The order of the low levels of H₅³⁺ (regular pentagon, R = 2 bohr)

Two electrons move in the continuum around fixed nuclei: H(1), H(2), H(3), H(4) and H(5) go round a regular pentagon of side R, where R = 2. In atomic units Ĥ = h₁ + h₂ + 1/r₁₂, with h = −∇²/2 − 1/r_H(1) − 1/r_H(2) − 1/r_H(3) − 1/r_H(4) − 1/r_H(5). Energies omit the nuclear repulsion, 5·1/2 + 5·1/3.236 ≈ 4.045. The point group is D5h, with H(1) at (1.70, 0, 0) and the others placed by symmetry. Levels are numbered 1¹A₁′, 2¹A₁′, … in each sector. How much of their order can be proved?

Bounds are rounded outwards (lower ones down, upper ones up). Gaps come from the printed numbers.

The states of h below −0.58 are counted by the eigenvalues above 1 of its Birman–Schwinger kernel. Expanding that in 1425 Sturmians, with a bound on the rest, shows that eigenvalue number 29 is at most 0.978, so there are only 28: 5×a₁′ + 4×e₁′ + 3×e₂′ + 3×a₂″ + 2×e₁″ + e₂″. Gaussian orbitals |i⟩ approximate those, and e₂′ + 2×a₁′ + e₁″ + e₁′ more allow for correlation. Bounds on their residuals prove h ≥ Σ eᵢ|i⟩⟨i| − 0.58(1 − P), where P projects on all 36. These are the main ones used below, with their radius about the centre of charge and their e:

orbital | √⟨r²⟩ | e
1a₁′ | 1.68 | −2.4402
1e₁′ | 2.01 | −2.0325
1e₂′ | 2.37 | −1.5048
1a₂″ | 2.32 | −1.4875
2a₁′ | 2.8 | −1.2856
1e₁″ | 3.0 | −1.1042
3a₁′ | 3.1 | −1.0856
2e₁′ | 3.9 | −0.9955

Without repulsion a configuration has its bare energy, the sum of its e. A state with an electron outside P is only known to lie above −2.4402 − 0.58 = −3.0202, a ceiling on every bound from these orbitals. Bazley's projection restores part of the repulsion: by Cauchy–Schwarz, 1/r₁₂ is at least the operator that is (Q r₁₂ Q)⁻¹ on a set Q of configurations and 0 elsewhere, so that replacement lowers every level. Here Q holds all 1296 products, and the true Ĥ in the same space gives upper bounds (33 s). Each gap is relative to the level's distance below the one-electron ion at −2.440.

level | leading configuration (uncertified) | its bare energy | lower | upper | gap
1¹A₁′ | (1a₁′)² 94% | −2.4402 − 2.4402 = −4.8804 | −4.379 | −4.366 | 0.67%
1³E₁′ | 1a₁′ 1e₁′ 98% | −2.4402 − 2.0325 = −4.4727 | −4.103 | −4.098 | 0.30%
1¹E₁′ | 1a₁′ 1e₁′ 93% | −2.4402 − 2.0325 = −4.4727 | −3.911 | −3.883 | 1.9%
1¹E₂′ | (1e₁′)² 68% | −2.0325 − 2.0325 = −4.0650 | −3.706 | −3.702 | 0.32%
1³A₂′ | (1e₁′)² 98% | −2.0325 − 2.0325 = −4.0650 | −3.668 | −3.661 | 0.57%
1³E₂′ | 1a₁′ 1e₂′ 97% | −2.4402 − 1.5048 = −3.9450 | −3.562 | −3.547 | 1.4%
2¹A₁′ | (1e₁′)² 87% | −2.0325 − 2.0325 = −4.0650 | −3.558 | −3.524 | 3.1%
1³A₂″ | 1a₁′ 1a₂″ 97% | −2.4402 − 1.4875 = −3.9277 | −3.557 | −3.546 | 0.99%
1¹A₂″ | 1a₁′ 1a₂″ 93% | −2.4402 − 1.4875 = −3.9277 | −3.497 | −3.474 | 2.2%
2¹E₂′ | 1a₁′ 1e₂′ 60% | −2.4402 − 1.5048 = −3.9450 | −3.427 | −3.378 | 5.2%
1³A₁′ | 1a₁′ 2a₁′ 93% | −2.4402 − 1.2856 = −3.7258 | −3.382 | −3.376 | 0.64%
3¹A₁′ | 1a₁′ 2a₁′ 80% | −2.4402 − 1.2856 = −3.7258 | −3.321 | −3.305 | 1.8%
1¹E₁″ | 1a₁′ 1e₁″ 68% | −2.4402 − 1.1042 = −3.5444 | −3.247 | −3.240 | 0.88%
2³E₂′ | 1e₁′ 1e₂′ 93% | −2.0325 − 1.5048 = −3.5373 | −3.236 | −3.229 | 0.89%
1³E₁″ | 1a₁′ 1e₁″ 84% | −2.4402 − 1.1042 = −3.5444 | −3.228 | −3.218 | 1.3%
2³A₁′ | 1a₁′ 3a₁′ 93% | −2.4402 − 1.0856 = −3.5258 | −3.209 | −3.199 | 1.3%
4¹A₁′ | 1a₁′ 3a₁′ 84% | −2.4402 − 1.0856 = −3.5258 | −3.196 | −3.180 | 2.2%
2³E₁′ | 1a₁′ 2e₁′ 92% | −2.4402 − 0.9955 = −3.4357 | −3.171 | −3.161 | 1.4%
2¹E₁′ | 1a₁′ 2e₁′ 77% | −2.4402 − 0.9955 = −3.4357 | −3.167 | −3.161 | 0.83%
3³E₁′ | 1e₁′ 1e₂′ 95% | −2.0325 − 1.5048 = −3.5373 | −3.153 | −3.138 | 2.1%
2³E₁″ | 1e₁′ 1a₂″ 85% | −2.0325 − 1.4875 = −3.5200 | −3.142 | −3.130 | 1.7%

The same calculation puts every other level at −3.113 or above, so exactly 5·1 + 5·2 + 4·3 + 7·6 = 69 states lie lower, counting each level's spin and spatial degeneracy. The proved order is 1¹A₁′ < 1³E₁′ < 1¹E₁′ < 1¹E₂′ < 1³A₂′ < {1³E₂′, 2¹A₁′, 1³A₂″} < 1¹A₂″ < {2¹E₂′, 1³A₁′} < 3¹A₁′ < 1¹E₁″ < 2³E₂′ < 1³E₁″ < 2³A₁′ < 4¹A₁′ < {2³E₁′, 2¹E₁′} < {3³E₁′, 2³E₁″}, with overlapping enclosures in braces. Repulsion puts 2¹E₁′ below 3³E₁′, although 1a₁′ 2e₁′ starts 0.1016 above 1e₁′ 1e₂′.

Separate Temple–Lehmann bounds with correlated Gaussians narrow 1¹A₁′ to [−4.3681431, −4.3681056], 1³E₁′ to [−4.098908, −4.098794] and 1¹E₁′ to [−3.889273, −3.888918].

Where one configuration makes up at least half of both a triplet and a singlet of the same symmetry, the best of these enclosures test Hund's rule. The means are those of the pure configuration in each spin:

configuration | levels | ⟨r₁₂⟩ | ⟨1/r₁₂⟩ | singlet − triplet | lower level
1a₁′ 1e₁′ | 1³E₁′, 1¹E₁′ | 2.89, 1.95 | 0.388, 0.670 | [0.209521, 0.209990] | triplet
1a₁′ 1e₂′ | 1³E₂′, 2¹E₂′ | 2.75, 2.63 | 0.416, 0.529 | [0.120, 0.184] | triplet
1a₁′ 1a₂″ | 1³A₂″, 1¹A₂″ | 2.86, 2.48 | 0.401, 0.509 | [0.049, 0.083] | triplet
1a₁′ 2a₁′ | 1³A₁′, 3¹A₁′ | 3.08, 2.94 | 0.381, 0.493 | [0.055, 0.077] | triplet
1a₁′ 1e₁″ | 1³E₁″, 1¹E₁″ | 3.23, 3.19 | 0.358, 0.392 | [−0.029, −0.012] | singlet
1a₁′ 3a₁′ | 2³A₁′, 4¹A₁′ | 3.37, 3.34 | 0.341, 0.368 | [0.003, 0.029] | triplet
1a₁′ 2e₁′ | 2³E₁′, 2¹E₁′ | 3.99, 3.97 | 0.296, 0.331 | [−0.006, 0.010] | undecided